Frustration among ten commuting Pauli strings on five qubits

Each site has a spin ½ with Pauli matrices X, Y, Z, and a string is a product of these. Using the relations among its commuting terms, find the lowest eigenvalue E₀ of
  (a) H = −Y₁X₂Y₃ − 2X₁Y₂Y₄ − 3X₁Z₃Z₅ − 3Y₂X₃Y₅ + 3Y₃Y₄X₅ − 2Z₁Z₂Y₃Y₄ + 3Z₁X₂X₃Z₅ − X₁Z₂Z₄Z₅ − Z₁Y₂X₄Y₅ − 2Y₁Y₃X₄Z₅
  (b) H = Y₁X₂X₃ − Z₁Z₂Y₅ − 2Z₁Z₃X₄ + 2X₁Y₃Z₅ − Z₂Y₃Z₄ − 2Y₂Z₃X₅ + 2X₃Y₄Y₅ + 2Y₁Y₂Z₃Z₄ − Z₁Z₂X₃Y₄ − 2Y₁Z₂Y₃X₅
  (c) H = −3Y₁X₂Y₃ − 4X₁Y₂Y₄ − 3Z₁Z₂Z₅ − 5X₁X₃X₅ + 3Y₁X₄Y₅ − 2Z₂X₃X₄ − 2Y₂Z₃Y₅ − 5Y₃Y₄Z₅ − 4Z₁Y₂Z₄Y₅ − 2Y₂X₃Y₄X₅
  (d) H = −X₁X₂Y₃ − 3Y₁Z₃Z₅ − X₁Z₄Y₅ − 3Z₂Z₃Z₄ − 2Y₂X₃Y₅ + X₁Y₂X₃Z₄ + Y₁X₂Z₃Y₄ − 2Z₁X₂X₃Z₅ + X₁Z₂Z₃Y₅ − 3X₁X₂X₄X₅

(a) Give each string the sign that H favours: g₁ = Y₁X₂Y₃, g₂ = X₁Y₂Y₄, g₃ = X₁Z₃Z₅, g₄ = Y₂X₃Y₅, g₅ = −Y₃Y₄X₅, g₆ = Z₁Z₂Y₃Y₄, g₇ = −Z₁X₂X₃Z₅, g₈ = X₁Z₂Z₄Z₅, g₉ = Z₁Y₂X₄Y₅, g₁₀ = Y₁Y₃X₄Z₅. With the projectors uₖ = (1 − gₖ)/2,
  H = −21 + 2u₁ + 4u₂ + 6u₃ + 6u₄ + 6u₅ + 4u₆ + 6u₇ + 2u₈ + 2u₉ + 4u₁₀.

Where a product is −1, at least one factor is −1. Among the frustrated products are
  g₁g₃g₇ = (Z₁X₂X₃Z₅)(−Z₁X₂X₃Z₅) = −1, so u₁ + u₃ + u₇ ≥ 1
  g₆g₈g₁₀ = (−Y₁Y₃X₄Z₅)(Y₁Y₃X₄Z₅) = −1, so u₆ + u₈ + u₁₀ ≥ 1
  g₂g₃g₆g₇ = (Y₂Z₃Y₄Z₅)(Z₁Z₂Y₃Y₄)(−Z₁X₂X₃Z₅) = (Z₁X₂X₃Z₅)(−Z₁X₂X₃Z₅) = −1, so u₂ + u₃ + u₆ + u₇ ≥ 1
  g₂g₅g₉g₁₀ = (−X₁Y₂Y₃X₅)(Z₁Y₂X₄Y₅)(Y₁Y₃X₄Z₅) = (−Y₁Y₃X₄Z₅)(Y₁Y₃X₄Z₅) = −1, so u₂ + u₅ + u₉ + u₁₀ ≥ 1
With weights 2, 2, 2 and 2 they add up to 2u₁ + 4u₂ + 4u₃ + 2u₅ + 4u₆ + 4u₇ + 2u₈ + 2u₉ + 4u₁₀ ≥ 8. No coefficient exceeds H's, so E₀ ≥ −21 + 8 = −13.

The strings g₁, g₂, g₃, g₄ and g₈ are independent, so some state has g₁ = g₂ = g₈ = −1, g₃ = g₄ = 1. In it
  g₅ = −g₂g₃g₄ = 1
  g₆ = g₁g₂ = 1
  g₇ = −g₁g₃ = 1
  g₉ = −g₁g₂g₃g₄g₈ = 1
  g₁₀ = −g₁g₂g₈ = 1
It pays for g₁, g₂ and g₈, and has energy −21 + 2 + 4 + 2 = −13. The bounds meet, so E₀ = −13.

(b) Let g₁ = −Y₁X₂X₃, g₂ = Z₁Z₂Y₅, g₃ = Z₁Z₃X₄, g₄ = −X₁Y₃Z₅, g₅ = Z₂Y₃Z₄, g₆ = Y₂Z₃X₅, g₇ = −X₃Y₄Y₅, g₈ = −Y₁Y₂Z₃Z₄, g₉ = Z₁Z₂X₃Y₄, g₁₀ = Y₁Z₂Y₃X₅. Then
  H = −16 + 2u₁ + 2u₂ + 4u₃ + 4u₄ + 2u₅ + 4u₆ + 4u₇ + 4u₈ + 2u₉ + 4u₁₀.

Among the frustrated products are
  g₁g₆g₁₀ = (−Y₁Z₂Y₃X₅)(Y₁Z₂Y₃X₅) = −1, so u₁ + u₆ + u₁₀ ≥ 1
  g₂g₇g₉ = (−Z₁Z₂X₃Y₄)(Z₁Z₂X₃Y₄) = −1, so u₂ + u₇ + u₉ ≥ 1
  g₅g₆g₈g₁₀ = (X₂X₃Z₄X₅)(−Y₁Y₂Z₃Z₄)(Y₁Z₂Y₃X₅) = (−Y₁Z₂Y₃X₅)(Y₁Z₂Y₃X₅) = −1, so u₅ + u₆ + u₈ + u₁₀ ≥ 1
With weights 2, 2 and 2 they add up to 2u₁ + 2u₂ + 2u₅ + 4u₆ + 2u₇ + 2u₈ + 2u₉ + 4u₁₀ ≥ 6, so E₀ ≥ −16 + 6 = −10.

The strings g₁, g₂, g₃, g₄ and g₅ are independent, so some state has g₁ = g₂ = g₃ = g₄ = g₅ = 1. In it
  g₆ = −g₁g₂g₄ = −1
  g₇ = g₂g₃g₅ = 1
  g₈ = g₁g₅ = 1
  g₉ = −g₃g₅ = −1
  g₁₀ = g₂g₄ = 1
It pays for g₆ and g₉, and has energy −16 + 4 + 2 = −10. The bounds meet, so E₀ = −10.

(c) Let g₁ = Y₁X₂Y₃, g₂ = X₁Y₂Y₄, g₃ = Z₁Z₂Z₅, g₄ = X₁X₃X₅, g₅ = −Y₁X₄Y₅, g₆ = Z₂X₃X₄, g₇ = Y₂Z₃Y₅, g₈ = Y₃Y₄Z₅, g₉ = Z₁Y₂Z₄Y₅, g₁₀ = Y₂X₃Y₄X₅. Then
  H = −33 + 6u₁ + 8u₂ + 6u₃ + 10u₄ + 6u₅ + 4u₆ + 4u₇ + 10u₈ + 8u₉ + 4u₁₀.

Among the frustrated products are
  g₂g₅g₉ = (−Z₁Y₂Z₄Y₅)(Z₁Y₂Z₄Y₅) = −1, so u₂ + u₅ + u₉ ≥ 1
  g₃g₆g₉g₁₀ = (Z₁X₃X₄Z₅)(Z₁Y₂Z₄Y₅)(Y₂X₃Y₄X₅) = (−Y₂X₃Y₄X₅)(Y₂X₃Y₄X₅) = −1, so u₃ + u₆ + u₉ + u₁₀ ≥ 1
With weights 6 and 2 they add up to 6u₂ + 2u₃ + 6u₅ + 2u₆ + 8u₉ + 2u₁₀ ≥ 8, so E₀ ≥ −33 + 8 = −25.

The strings g₁, g₂, g₃, g₄ and g₅ are independent, so some state has g₁ = g₂ = g₃ = g₄ = g₅ = 1. In it
  g₆ = g₃g₄g₅ = 1
  g₇ = g₁g₃g₄ = 1
  g₈ = g₁g₂g₃ = 1
  g₉ = −g₂g₅ = −1
  g₁₀ = g₂g₄ = 1
It pays for g₉, and has energy −33 + 8 = −25. The bounds meet, so E₀ = −25.

(d) Let g₁ = X₁X₂Y₃, g₂ = Y₁Z₃Z₅, g₃ = X₁Z₄Y₅, g₄ = Z₂Z₃Z₄, g₅ = Y₂X₃Y₅, g₆ = −X₁Y₂X₃Z₄, g₇ = −Y₁X₂Z₃Y₄, g₈ = Z₁X₂X₃Z₅, g₉ = −X₁Z₂Z₃Y₅, g₁₀ = X₁X₂X₄X₅. Then
  H = −18 + 2u₁ + 6u₂ + 2u₃ + 6u₄ + 4u₅ + 2u₆ + 2u₇ + 4u₈ + 2u₉ + 6u₁₀.

Among the frustrated products are
  g₁g₅g₉ = (X₁Z₂Z₃Y₅)(−X₁Z₂Z₃Y₅) = −1, so u₁ + u₅ + u₉ ≥ 1
  g₃g₅g₆ = (X₁Y₂X₃Z₄)(−X₁Y₂X₃Z₄) = −1, so u₃ + u₅ + u₆ ≥ 1
With weights 2 and 2 they add up to 2u₁ + 2u₃ + 4u₅ + 2u₆ + 2u₉ ≥ 4, so E₀ ≥ −18 + 4 = −14.

The strings g₁, g₂, g₃, g₄ and g₇ are independent, so some state has g₁ = g₃ = −1, g₂ = g₄ = g₇ = 1. In it
  g₅ = g₁g₃g₄ = 1
  g₆ = −g₁g₄ = 1
  g₈ = −g₁g₂ = 1
  g₉ = −g₃g₄ = 1
  g₁₀ = −g₂g₃g₇ = 1
It pays for g₁ and g₃, and has energy −18 + 2 + 2 = −14. The bounds meet, so E₀ = −14.